Building a superpotential for the Tietz potential, one function at a time

In the continuum in three dimensions, H = −½∇² + V(r) in atomic units, with V(r) = −5/(r(1 + 2r)²). Bound the lowest level E with ℓ = 0 by factorizing H. Errors are relative to the binding energy.

Bounds are rounded outwards (lower ones down, upper ones up). Errors come from the printed numbers, unless stated otherwise.

For ℓ = 0 and any φ(r), let A = d/dr − 1/r + φ. On reduced radial functions H = ½A†A + L, where L = V + ½(φ′ + 2φ/r − φ²), so E ≥ inf L (Barta), as A†A ≥ 0. If the solution of Au = 0 has a finite norm and energy, it gives the upper bound ⟨L⟩. Maximizing inf L is a convex problem. Of 27 candidate terms, each step adds the one that does best and can be rounded and proved in interval arithmetic, with near ties going to the shorter formula. A few of the others, picked by rank, are compared with it, using unrounded and uncertified optima. The tables give each step's bounds, L at a few radii, and the time to round and prove the lower bound. Errors are measured from the middle of the node count's interval.

1. Alone, e^(−0.5r) leaves an error of 47%. Using 1/(2 + r) instead would make it 1.1 times as large, and using 1/√r instead would make it 5.0 times as large. With φ = 5e^(−0.5r), L = 5e^(−0.5r)/r − 1.25e^(−0.5r) − 5/(r(1 + 2r)²) − 12.5e^(−r) ≥ −3.34, tightest at r ≈ 0.60.
2. Adding 1/(0.2 + r) removes 88% of the error. That gain would be 98% as large with e^(−5r), 87% with r/(0.25 + r²) and 44% with a constant. With φ = 3.8e^(−0.5r) + 0.254/(0.2 + r), L = 0.254/(r(0.2 + r)) + 3.8e^(−0.5r)/r − 0.95e^(−0.5r) − 0.159258/(0.2 + r)² − 5/(r(1 + 2r)²) − 0.9652e^(−0.5r)/(0.2 + r) − 7.22e^(−r) ≥ −2.4, tightest at r ≈ 0.076 and 0.39.
3. Adding 1/(2 + r) removes 63% of the error. That gain would be 69% as large with r/√(4 + r²), 53% with r e^(−0.5r) and under 1% with 1/r. With φ = −4e^(−0.5r) + 0.3/(0.2 + r) + 15.34/(2 + r), L = 0.3/(r(0.2 + r)) + 15.34/(r(2 + r)) − 4e^(−0.5r)/r + e^(−0.5r) − 0.195/(0.2 + r)² − 4.602/((0.2 + r)(2 + r)) − 125.3278/(2 + r)² − 5/(r(1 + 2r)²) + 1.2e^(−0.5r)/(0.2 + r) + 61.36e^(−0.5r)/(2 + r) − 8e^(−r) ≥ −2.317, tightest at r ≈ 0.12 and 0.65.
4. Adding r e^(−2r) removes 88% of the error. That gain would be 92% as large with r/(0.04 + r²). With φ = −2.6e^(−0.5r) + 0.14/(0.2 + r) + 13.864/(2 + r) − 1.567r e^(−2r), φ′ = 1.3e^(−0.5r) − 3.5/(1 + 5r)² − 13.864/(2 + r)² + 1.567(2r − 1)e^(−2r) and L ≥ −2.2741, tightest at r ≈ 0.092, 0.38 and 1.1.
5. Adding r/√(0.01 + r²) removes 75% of the error. That gain would be 89% as large with r/(0.01 + r²). With φ = −2.87e^(−0.5r) + 0.204/(0.2 + r) + 13.737/(2 + r) − 1.153r e^(−2r) + 0.09426r/√(0.01 + r²), φ′ = 1.435e^(−0.5r) − 5.1/(1 + 5r)² − 13.737/(2 + r)² + 1.153(2r − 1)e^(−2r) + 0.9426/(1 + 100r²)^(3/2) and L ≥ −2.2695, tightest at r ≈ 0.16, 0.42 and 0.94.

A validated node count gives −2.2679845 < E < −2.2679844.
step | lower | error | upper | error | L(0.04) | L(0.18) | L(0.38) | L(0.72) | L(2) | time
1 | −3.34 | 47% | u ∉ L² | – | 2.12 | −1.21 | −2.95 | −3.28 | −1.33 | 20 ms
2 | −2.4 | 5.8% | u ∉ L² | – | −2.17 | −2.33 | −2.40 | −2.20 | −0.86 | 70 ms
3 | −2.317 | 2.2% | −2.26772 | 0.012% | −1.170 | −2.284 | −2.282 | −2.313 | −2.117 | 0.1 s
4 | −2.2741 | 0.27% | −2.267967 | 0.00077% | −2.142 | −2.2661 | −2.2739 | −2.2690 | −2.1722 | 0.2 s
5 | −2.2695 | 0.067% | −2.267971 | 0.00059% | −2.2640 | −2.2693 | −2.2694 | −2.2688 | −2.1761 | 0.5 s

Refitting without one term multiplies the final unrounded error by 25 (e^(−0.5r)), 10 (1/(0.2 + r)), 76 (1/(2 + r)), 8.0 (r e^(−2r)) and 4.0 (r/√(0.01 + r²)). At step 5 the dual optimum (uncertified), the lowest-energy distribution that these terms can't rule out, puts probabilities 0.03, 0.26, 0.51 and 0.20 at r ≈ 0.0481, 0.165, 0.410 and 0.949. Its ⟨r⟩ ≈ 0.443 and ⟨V⟩ ≈ −9.05 compare with the true 0.443 and −9.06.